10 bosons with Coulomb and harmonic forces in 2D

In the 2D continuum (ħ = 1), 10 bosons have H = Σ pᵢ²/2 + Σ (−1/rᵢⱼ + 2rᵢⱼ²), with 45 pairs. Bound the lowest energy E at zero total momentum.

Final and intermediate bounds are rounded outwards (lower ones down, upper ones up), with their coefficients rounded in the safe direction. Gaps come from the printed numbers.

1. Hall and Post's identity. At zero total momentum Σ pᵢ² = Σ (pᵢ − pⱼ)²/10, so H is 1/5 of a sum over pairs of h = −∇² − 5/r + 10r².

2. A Coulomb envelope. Positive powers of r are convex in 1/r, so they lie above their tangents, and −∇² − g/r ≥ −g²/(2ℓ + 1)² at angular momentum ℓ.
Touching at r = 0.1, h ≥ −∇² + 0.3 − 5.02/r ≥ 0.3 − 5.02²/1 ≥ −24.91.
So E ≥ 9(−24.91) ≥ −224.2.

3. Local energies. If φu > 0 and Q = r(h − ε)(φu)/φ ≥ 0, then h ≥ ε at that angular momentum, by Barta's inequality. The polynomial u is the series solution of Q = 0, cut off and rounded down.
ε = −31, φ = exp(−5.1r − 0.79r²): Q = −ru″ − (1 − 10.2r − 3.16r²)u′ + (0.1 + 8.15r − 16.116r² + 7.5036r³)u.
Then u = 1 + 0.1r gives Q ≥ 9.18r − 15.0r² + 5.89r³ + 0.750r⁴ ≥ r(r − 1.1)²(7.54 + 0.750r), term by term.
ε = −24.51, φ = exp(−5.4r − 0.79r²): Q = −ru″ − (1 − 10.8r − 3.16r²)u′ + (0.4 − 1.49r − 17.064r² + 7.5036r³)u.
Then u = 1 + 0.4r + 0.747r² gives Q ≥ 0.002r + 0.038r² + 4.286r³ − 9.746r⁴ + 5.605r⁵ ≥ 0, as 9.746² ≤ 4·4.286·5.605.
The first polynomial gives E ≥ 9(−31) = −279, and the last E ≥ 9(−24.51) ≥ −220.6.

4. A trial state. With all 10 in exp(−r²/2), the relative motion has the oscillator energy 9, half of it kinetic, and Σ⟨1/rᵢⱼ⟩ = 45·√(π/2) ≥ 56.399 and Σ⟨rᵢⱼ²⟩ = 45·2 = 90.

5. The upper bound. Stretching that state by t gives ⟨H⟩ ≤ 9/(2t²) − 56.399/t + 180t². At t = 0.156, E ≤ −172.2.

Result: −220.6 ≤ E ≤ −172.2. Relative to the trial state's kinetic energy, (9/2)/0.156² ≈ 185, the gaps are 28.1% (Coulomb envelope), 57.7% (first polynomial) and 26.2% (last polynomial). The pair's numerical solution, which guided each ε, would give −219.8 (uncertified).

Second case. 10 bosons have H = Σ pᵢ²/2 + Σ (−1/rᵢⱼ + 8rᵢⱼ²), with 45 pairs.

1. Hall and Post's identity. At zero total momentum Σ pᵢ² = Σ (pᵢ − pⱼ)²/10, so H is 1/5 of a sum over pairs of h = −∇² − 5/r + 40r².

2. A Coulomb envelope.
Touching at r = 0.1, h ≥ −∇² + 1.2 − 5.08/r ≥ 1.2 − 5.08²/1 ≥ −24.61.
So E ≥ 9(−24.61) ≥ −221.5.

3. Local energies.
ε = −27, φ = exp(−5.1r − 1.5r²): Q = −ru″ − (1 − 10.2r − 6r²)u′ + (0.1 + 6.99r − 30.6r² + 31r³)u.
Then u = 1 + 0.1r gives Q ≥ 8.02r − 29.4r² + 27.9r³ + 3.1r⁴ ≥ 0, as 29.4² ≤ 4·8.02·27.9.
ε = −22.99, φ = exp(−6r − 1.5r²): Q = −ru″ − (1 − 12r − 6r²)u′ + (1 − 7.01r − 36r² + 31r³)u.
Then u = 1 + r + 1.49r² gives Q ≥ 0.03r + 0.24r² + 2.435r³ − 22.64r⁴ + 46.19r⁵ ≥ r²(r − 0.26)²(1.37 + 46.19r), term by term.
The first polynomial gives E ≥ 9(−27) = −243, and the last E ≥ 9(−22.99) ≥ −207.0.

4. A trial state. As in the last case.

5. The upper bound. Stretching that state by t gives ⟨H⟩ ≤ 9/(2t²) − 56.399/t + 720t². At t = 0.15, E ≤ −159.7.

Result: −207.0 ≤ E ≤ −159.7. Relative to the trial state's kinetic energy, (9/2)/0.15² = 200, the gaps are 30.9% (Coulomb envelope), 41.65% (first polynomial) and 23.65% (last polynomial). The pair's numerical solution would give −206.2 (uncertified).